A rational local energy for a Coulomb-plus-quadratic potential in two dimensions

(a) A particle in two dimensions has H = −∇² + V with V = r²/2 − 6/r (ħ²/2m = 1). E₀ is its lowest energy with angular momentum ℓ = 1. Bound E₀ by Barta's inequality, with a polynomial factor in the positive function, and by a trial state.
(b) As in (a), with V = r² − 6/r.

Bounds are rounded outwards (lower ones down, upper ones up). Gaps and percentages come from the rounded numbers as printed.

(a) Writing ψ = re^(iθ)f(r) makes f a radial function in 4 dimensions, with ∇²f = f″ + 3f′/r and weight r³.

If f > 0 and U = Hf/f, the energy of any gf is ∫f²(g′² + Ug²) with the same weight, so E₀ ≥ inf U.

Take f = φ = e^(−11r/5). Then
  f′/φ = −11/5
  ∇²f/φ = 121/25 − 33/(5r)
  U = r²/2 − 121/25 + 3/(5r)
  r(U + 189/50) = r³/2 − 53r/50 + 3/5 = (r − 4/5)²(r/2 + 39/80) + (5/16)(r − 24/25)² ≥ 0
so E₀ ≥ −189/50 = −3.78.

Take f = (1 + r/2)φ with φ = e^(−5r/2). Then
  f′/φ = −5r/4 − 2
  ∇²f/φ = 25r/8 − 6/r
  U = (r³/4 + r²/2 − 25r/8 − 3)/(1 + r/2)
  (r + 2)(U + 29/8) = r³/2 + r² − 21r/8 + 5/4 = (1/2)r(r − 1)² + 2(r − 25/32)² + 15/512 ≥ 0
so E₀ ≥ −29/8 = −3.625.

Take f = (1 + 31r/30 + 2r²/3)φ with φ = e^(−31r/10). Then
  f′/φ = −31r²/15 − 187r/100 − 31/15
  ∇²f/φ = 961r²/150 − 13609r/3000 − 161/150 − 31/(5r)
  U = (r⁴/3 + 31r³/60 − 443r²/75 + 1609r/3000 − 769/150 + 1/(5r))/(1 + 31r/30 + 2r²/3)
  r(20r² + 31r + 30)(U + 88/25) = 10r⁵ + 31r⁴/2 − 534r³/5 + 12521r²/100 − 241r/5 + 6 = (r − 3/10)²[10r(r − 1)² + (83/2)(r − 524/415)² + 3853/16600] + 169r/1000 + 489/20000 ≥ 0
so E₀ ≥ −88/25 = −3.52.

Upper bound. The mean energy of any trial state is at least E₀. The state f = e^(−ar) has ⟨rⁿ⁺¹⟩/⟨rⁿ⟩ = (n + 4)/(2a), and kinetic energy a². So ⟨H⟩ = a² + 5/(2a²) − 4a, which has a minimum near a = 2.23, and a = 9/4 gives E₀ ≤ 81/16 + 40/81 − 9 = −4463/1296 < −3.443.

A more flexible state does better. Take f = (1 + 11r/12)φ with φ = e^(−11r/4), so that f′/φ = −121r/48 − 11/6. Averaging over the normalized φ², ⟨rⁿ⁺¹⟩/⟨rⁿ⟩ = 2(n + 4)/11, so ⟨1/r⟩ = 11/6, ⟨r⟩ = 8/11, ⟨r²⟩ = 80/121, ⟨r³⟩ = 960/1331 and ⟨r⁴⟩ = 13440/14641. Then
  norm = ⟨121r²/144 + 11r/6 + 1⟩ = 5/9 + 4/3 + 1 = 26/9
  kinetic = ⟨14641r²/2304 + 1331r/144 + 121/36⟩ = 605/144 + 121/18 + 121/36 = 2057/144
  potential = ⟨121r⁴/288 + 11r³/12 + r²/2 − 121r/24 − 11 − 6/r⟩ = 140/363 + 80/121 + 40/121 − 11/3 − 11 − 11 = −2939/121
and E₀ ≤ (2057/144 − 2939/121)/(26/9) < −3.463.

So −3.520 ≤ E₀ ≤ −3.463, a gap of 1.2% of the kinetic energy (4.89). Numerically (uncertified) E₀ ≈ −3.4666. On the same scale the lower bounds −3.780, −3.625 and −3.520 miss it by 6.4%, 3.2% and 1.1%, and the upper bounds −3.443 and −3.463 by 0.48% and 0.074%.

(b) Take f = φ = e^(−7r/3). Then
  f′/φ = −7/3
  ∇²f/φ = 49/9 − 7/r
  U = r² − 49/9 + 1/r
  r(U + 57/16) = r³ − 271r/144 + 1 = r(r − 3/4)² + (3/2)(r − 22/27)² + 1/243 ≥ 0
so E₀ ≥ −57/16 > −3.563.

Take f = (1 + 2r/3)φ with φ = e^(−8r/3). Then
  f′/φ = −16r/9 − 2
  ∇²f/φ = 128r/27 − 16/9 − 6/r
  U = (2r³/3 + r² − 128r/27 − 20/9)/(1 + 2r/3)
  (2r + 3)(U + 53/16) = 2r³ + 3r² − 547r/72 + 157/48 = (r − 3/4)²(2r + 157/27) + 5r²/27 ≥ 0
so E₀ ≥ −53/16 > −3.313.

Take f = (1 + 5r/4 + 11r²/10)φ with φ = e^(−17r/5). Then
  f′/φ = −187r²/50 − 41r/20 − 43/20
  ∇²f/φ = 3179r²/250 − 1173r/100 − 89/100 − 129/(20r)
  U = (11r⁴/10 + 5r³/4 − 2929r²/250 + 513r/100 − 661/100 + 9/(20r))/(1 + 5r/4 + 11r²/10)
  r(22r² + 25r + 20)(U + 78/25) = 22r⁵ + 25r⁴ − 4142r³/25 + 903r²/5 − 349r/5 + 9 = (r − 1)²[(r − 1/3)²(22r + 242/3) + 2(r − 7/60)² + 53/5400] + r⁴ + 3r³/25 ≥ 0
so E₀ ≥ −78/25 = −3.12.

Upper bound. The state f = e^(−ar) has ⟨rⁿ⁺¹⟩/⟨rⁿ⟩ = (n + 4)/(2a), and kinetic energy a². So ⟨H⟩ = a² + 5/a² − 4a, which has a minimum near a = 2.37, and a = 5/2 gives E₀ ≤ 25/4 + 4/5 − 10 = −59/20 = −2.95.

A more flexible state does better. Take f = (1 + 3r/2)φ with φ = e^(−3r), so that f′/φ = −9r/2 − 3/2. Averaging over the normalized φ², ⟨rⁿ⁺¹⟩/⟨rⁿ⟩ = (n + 4)/6, so ⟨1/r⟩ = 2, ⟨r⟩ = 2/3, ⟨r²⟩ = 5/9, ⟨r³⟩ = 5/9 and ⟨r⁴⟩ = 35/54. Then
  norm = ⟨9r²/4 + 3r + 1⟩ = 5/4 + 2 + 1 = 17/4
  kinetic = ⟨81r²/4 + 27r/2 + 9/4⟩ = 45/4 + 9 + 9/4 = 45/2
  potential = ⟨9r⁴/4 + 3r³ + r² − 27r/2 − 18 − 6/r⟩ = 35/24 + 5/3 + 5/9 − 9 − 18 − 12 = −2543/72
and E₀ ≤ (45/2 − 2543/72)/(17/4) = −923/306 < −3.016.

So −3.120 ≤ E₀ ≤ −3.016, a gap of 1.9% of the kinetic energy (5.49). Numerically (uncertified) E₀ ≈ −3.0279. On the same scale the lower bounds −3.563, −3.313 and −3.120 miss it by 9.7%, 5.2% and 1.7%, and the upper bounds −2.950 and −3.016 by 1.4% and 0.22%.